Density-matrix bounds for singlet dibromocarbene (CBr₂) as the C–Br1 bond stretches, (6e, 6o)

The model geometry, chosen for the singlet, is C2v, with these bond lengths in Å: each C–Br 1.88. Angle: Br1–C–Br2 110°. From there C–Br1 is set to r = 1.6, 1.88, 2.3, 2.7, 3.2, 3.8 and 4.7 Å, the pieces moving rigidly. At each point H is the Coulomb Hamiltonian of 6 electrons in the 6 natural orbitals of a ¹A′ CASSCF/cc-pVDZ solution, with 35 inner orbitals (25 a′, 10 a″) kept full. This finite model is defined by its integrals in double precision, and its lower bounds say nothing about the continuum.

Orbitals at 1.88 Å (Cs labels; main atomic weights):
1 (a′): σ(C–Br); Br 4p 48%, C 2s 40%
2 (a′): σ(C–Br); Br 4p 61%, C 2p 38%
3 (a′): on C; C 2p 50%, C 2s 41%
4 (a″): π*(C–Br); C 2p 82%, Br 4p 12%
5 (a′): σ*(C–Br); Br 4p 42%, C 2p 34%
6 (a′): σ*(C–Br); C 2p 55%, Br 4p 37%

E(r) is H's lowest singlet eigenvalue, in millihartree (mEh) from −5182.519 hartree. The correlation energy will mean its depth below the restricted Hartree–Fock solution of H that is reached from Φ, the closed-shell determinant of these orbitals with most weight in that state. How do the lower bounds hold up along this path, and do MP2 or coupled cluster fall below them?

Energy bounds are rounded outwards (lower ones down, upper ones up), and MP2, CCSD and CCSD(T) energies towards E. The bounds' gaps, and the percentages that follow, come from the printed numbers.

⟨H⟩ is linear in the one- and two-electron density matrices (the moments), so its minimum under conditions that every state obeys is a lower bound, here certified in interval arithmetic. The minimizing moments are called the optimum. With annihilators a, occupations n = a†a and their total N, ⟨B†B⟩ ≥ 0 for any linear combination B of monomials aa (D), a†a† (Q) or a†a (G). For aaa (T1) or a†aa (T2), the three-electron terms cancel in ⟨B†B + BB†⟩ ≥ 0. The moments are spin-invariant, and obey the sum rules ⟨X(N − 6)⟩ = ⟨XS_z⟩ = 0 for X = 1 or a†a.

Full CI gives the trial state Ψ (¹A′), which is numerically exact, so the gaps below are the lower bounds' own slack.
r | natural occupations | weight of Φ | correlation energy | E ≤
1.6 Å | 1.98 1.97 1.94 0.05 0.03 0.02 | 0.95 | 53.4 | −8.804
1.88 Å | 1.97 1.97 1.92 0.06 0.04 0.03 | 0.93 | 64.7 | −64.484
2.3 Å | 1.97 1.94 1.88 0.10 0.06 0.04 | 0.90 | 81.3 | −49.953
2.7 Å | 1.97 1.93 1.76 0.24 0.06 0.04 | 0.84 | 100 | −22.935
3.2 Å | 1.97 1.93 1.49 0.51 0.06 0.04 | 0.71 | 133 | −1.966
3.8 Å | 1.97 1.94 1.21 0.79 0.05 0.04 | 0.58 | 173 | 5.977
4.7 Å | 1.97 1.94 1.05 0.95 0.05 0.04 | 0.50 | 208 | 7.859

Lower bounds, with each gap as a share of the correlation energy:
r | DQ | DQG | DQG+T1 | DQG+T1+T2
1.6 Å | −111.6 (193%) | −12.46 (6.8%) | −9.773 (1.8%) | −8.867 (0.12%)
1.88 Å | −186.2 (188%) | −69.88 (8.3%) | −66.160 (2.6%) | −64.627 (0.22%)
2.3 Å | −184.4 (165%) | −57.61 (9.4%) | −52.74 (3.4%) | −50.204 (0.31%)
2.7 Å | −157.7 (135%) | −31.95 (9.0%) | −26.18 (3.2%) | −23.218 (0.28%)
3.2 Å | −155.3 (115%) | −11.26 (7.0%) | −5.12 (2.4%) | −2.179 (0.16%)
3.8 Å | −158.3 (95%) | −2.52 (4.9%) | 3.30 (1.5%) | 5.846 (0.076%)
4.7 Å | −161.2 (81%) | 0.14 (3.7%) | 5.70 (1.0%) | 7.776 (0.040%)
mean seconds | 0.04 | 0.09 | 0.2 | 0.8

Next is the DQG optimum, uncertified. An eigenvalue is the least value of a condition's mean square over B with coefficients of norm 1 (– if above −10⁻⁵).
r | DQG gap | largest difference from Ψ's occupations | T1 eigenvalue | T2 eigenvalue | gap closed by T1
1.6 Å | 3.656 | 0.0092 | −0.0055 | −0.0079 | 73%
1.88 Å | 5.396 | 0.015 | −0.0084 | −0.011 | 69%
2.3 Å | 7.657 | 0.020 | −0.012 | −0.015 | 64%
2.7 Å | 9.015 | 0.020 | −0.013 | −0.019 | 64%
3.2 Å | 9.294 | 0.018 | −0.017 | −0.024 | 66%
3.8 Å | 8.497 | 0.024 | −0.018 | −0.026 | 68%
4.7 Å | 7.719 | 0.023 | −0.016 | −0.025 | 72%

At 1.88 Å, Ψ has the leading weights |222000⟩ 0.933, |220200⟩ 0.028, |112011⟩ 0.0084 (digits are occupations of that point's natural orbitals, in order). The DQG optimum violates T1, for example on orbitals 2 [σ(C–Br)], 3 [on C], 4 [π*(C–Br)] and 6 [σ*(C–Br)]. Take B₁ = a₆↑a₄↓a₄↑, B₂ = a₆↑a₃↓a₃↑ and B₃ = a₆↑a₂↓a₂↑ (braces are anticommutators).
rounded mean of | Ψ | DQG
{B₁†, B₁} = n₄↑n₄↓n₆↑ + (1−n₄↑)(1−n₄↓)(1−n₆↑) = 1 − n₄↑ − n₄↓ − n₆↑ + n₄↑n₄↓ + n₄↑n₆↑ + n₄↓n₆↑ | 0.952 | 0.956
{B₂†, B₂} = n₃↑n₃↓n₆↑ + (1−n₃↑)(1−n₃↓)(1−n₆↑) | 0.041 | 0.035
{B₃†, B₃} = n₂↑n₂↓n₆↑ + (1−n₂↑)(1−n₂↓)(1−n₆↑) | 0.005 | −0.001
{B₁†, B₂} = [n₆↑ + (1−n₆↑)]a†₄↑a†₄↓a₃↓a₃↑ = a†₄↑a†₄↓a₃↓a₃↑ | −0.165 | −0.179
{B₁†, B₃} = [n₆↑ + (1−n₆↑)]a†₄↑a†₄↓a₂↓a₂↑ = a†₄↑a†₄↓a₂↓a₂↑ | −0.004 | 0.005
{B₂†, B₃} = [n₆↑ + (1−n₆↑)]a†₃↑a†₃↓a₂↓a₂↑ = a†₃↑a†₃↓a₂↓a₂↑ | 0.006 | 0.005
The last column's −0.001 for B₃ is already impossible, and the cross terms make it worse. For B = B₁ + 4B₂ − 5B₃, ⟨B†B + BB†⟩ = 0.956 + 16×0.035 − 25×0.001 − 8×0.179 − 10×0.005 − 40×0.005 = −0.191, against 0.213 in Ψ. Alone, this 3×3 block gives E ≥ −69.51, closing 6.9% of the gap.

That optimum also violates T2, for example on orbitals 2 [σ(C–Br)], 3 [on C] and 5, 6 [σ*(C–Br)]. Take B₁ = a†₆↓a₆↑a₂↑ and B₂ = a†₅↓a₆↑a₃↑.
rounded mean of | Ψ | DQG
{B₁†, B₁} = n₂↑n₆↑(1−n₆↓) + (1−n₂↑)(1−n₆↑)n₆↓ = n₆↓ + n₂↑n₆↑ − n₂↑n₆↓ − n₆↑n₆↓ | 0.004 | 0.002
{B₂†, B₂} = n₃↑(1−n₅↓)n₆↑ + (1−n₃↑)n₅↓(1−n₆↑) | 0.010 | 0.001
{B₁†, B₂} = −[n₆↑ + (1−n₆↑)]a†₂↑a†₅↓a₆↓a₃↑ = −a†₂↑a†₅↓a₆↓a₃↑ | −0.004 | −0.006
In the last column the cross term's size exceeds the Cauchy–Schwarz limit √(0.002×0.001) = 0.001. For B = B₁ + B₂, ⟨B†B + BB†⟩ = 0.002 + 0.001 − 2×0.006 = −0.009, against 0.006 in Ψ. Alone, this 2×2 block gives E ≥ −69.63, closing 4.6% of the gap.

At 3.2 Å, where the DQG gap is largest in mEh, Ψ has the leading weights |222000⟩ 0.708, |220200⟩ 0.243, |202020⟩ 0.017. The DQG optimum violates T1, for example on orbitals 1 [σ(C–Br2)], 2 [on C], 4 [σ*(C–Br1)] and 5 [C 2pπ]. Take B₁ = a₅↑a₄↑a₂↓ and B₂ = a₅↑a₄↑a₁↓.
rounded mean of | Ψ | DQG
{B₁†, B₁} = n₂↓n₄↑n₅↑ + (1−n₂↓)(1−n₄↑)(1−n₅↑) = 1 − n₂↓ − n₄↑ − n₅↑ + n₂↓n₄↑ + n₂↓n₅↑ + n₄↑n₅↑ | 0.006 | 0.005
{B₂†, B₂} = n₁↓n₄↑n₅↑ + (1−n₁↓)(1−n₄↑)(1−n₅↑) | 0.014 | 0.002
{B₁†, B₂} = [n₄↑n₅↑ − (1−n₄↑)(1−n₅↑)]a†₂↓a₁↓ = −(1 − n₄↑ − n₅↑)a†₂↓a₁↓ | −0.007 | −0.010
In the last column the cross term's size exceeds the Cauchy–Schwarz limit √(0.005×0.002) = 0.003. For B = B₁ + B₂, ⟨B†B + BB†⟩ = 0.005 + 0.002 − 2×0.010 = −0.013, against 0.006 in Ψ. Alone, this 2×2 block gives E ≥ −11.10, closing 1.7% of the gap.

That optimum also violates T2, for example on orbitals 1 [σ(C–Br2)], 2 [on C], 4 [σ*(C–Br1)] and 6 [σ*(C–Br2)]. Take B₁ = a†₄↓a₆↑a₁↑ and B₂ = a†₄↓a₆↑a₂↑.
rounded mean of | Ψ | DQG
{B₁†, B₁} = n₁↑(1−n₄↓)n₆↑ + (1−n₁↑)n₄↓(1−n₆↑) = n₄↓ − n₁↑n₄↓ + n₁↑n₆↑ − n₄↓n₆↑ | 0.006 | 0.006
{B₂†, B₂} = n₂↑(1−n₄↓)n₆↑ + (1−n₂↑)n₄↓(1−n₆↑) | 0.014 | 0.004
{B₁†, B₂} = [(1−n₄↓)n₆↑ − n₄↓(1−n₆↑)]a†₁↑a₂↑ = −(n₄↓ − n₆↑)a†₁↑a₂↑ | 0.007 | 0.011
In the last column the cross term's size exceeds the Cauchy–Schwarz limit √(0.006×0.004) = 0.005. For B = B₁ − B₂, ⟨B†B + BB†⟩ = 0.006 + 0.004 − 2×0.011 = −0.012, against 0.006 in Ψ. Alone, this 2×2 block gives E ≥ −11.13, closing 1.4% of the gap.

At 4.7 Å, Ψ has the leading weights |222000⟩ 0.501, |220200⟩ 0.453, |202020⟩ 0.013. The DQG optimum violates T2, for example on orbitals 2 [on C], 3 [σ(C–Br1)] and 4 [σ*(C–Br1)]. Take B₁ = a†₄↓a₄↑a₃↑ and B₂ = a†₂↓a₄↑a₂↑.
rounded mean of | Ψ | DQG
{B₁†, B₁} = n₃↑n₄↑(1−n₄↓) + (1−n₃↑)(1−n₄↑)n₄↓ = n₄↓ + n₃↑n₄↑ − n₃↑n₄↓ − n₄↑n₄↓ | 0.0021 | 0.0030
{B₂†, B₂} = n₂↑(1−n₂↓)n₄↑ + (1−n₂↑)n₂↓(1−n₄↑) | 0.0031 | 0.0014
{B₁†, B₂} = [n₄↑ + (1−n₄↑)]a†₂↓a†₃↑a₄↓a₂↑ = a†₂↓a†₃↑a₄↓a₂↑ | 0.0002 | −0.0057
In the last column the cross term's size exceeds the Cauchy–Schwarz limit √(0.0030×0.0014) = 0.0020. For B = B₁ + B₂, ⟨B†B + BB†⟩ = 0.0030 + 0.0014 − 2×0.0057 = −0.0070, against 0.0056 in Ψ. Alone, this 2×2 block, the better of two tried, gives E ≥ 0.19, closing 0.6% of the gap.

MP2, CCSD (iterated from the CISD amplitudes) and CCSD(T) are floating-point values for the same H, on the restricted Hartree–Fock solution that Φ relaxes to. A value below a lower bound is marked with the first rung that shows it. Unmarked values lie above E.
r | HOMO–LUMO gap (hartree) | MP2 | CCSD | CCSD(T)
1.6 Å | 0.63 | 9.4 | −8.60 | −8.719
1.88 Å | 0.60 | −41.7 | −64.07 | −64.334
2.3 Å | 0.50 | −20.3 | −49.10 | −49.72
2.7 Å | 0.37 | 16.0 | −21.72 | −22.893
3.2 Å | 0.26 | 53.3 | −0.61 | −3.45 < DQG+T1+T2
3.8 Å | 0.18 | 72.5 | 6.92 | 0.4 < DQG+T1
4.7 Å | 0.12 | 59.7 | 8.12 | −2.9 < DQG
CCSD(T) is below this H's exact energy at 3.2 Å, 3.8 Å and 4.7 Å, at 4.7 Å by at least 7.776 − (−2.9) = 10.676 mEh (5.1% of the correlation energy).

One point's lower bound and another's upper bound enclose E(4.7 Å) − E(1.88 Å), which the trial energies put at 72.343.
conditions | at least | at most | width over that
DQG | 0.14 − (−64.484) = 64.624 | 7.859 − (−69.88) = 77.739 | 18%
DQG+T1 | 5.70 − (−64.484) = 70.184 | 7.859 − (−66.160) = 74.019 | 5.3%
DQG+T1+T2 | 7.776 − (−64.484) = 72.26 | 7.859 − (−64.627) = 72.486 | 0.31%
DQG proves that 1.88 Å is the lowest of these points in this orbital space, whereas DQ cannot rule out 1.6 Å, 2.3 Å, 2.7 Å, 3.2 Å, 3.8 Å or 4.7 Å.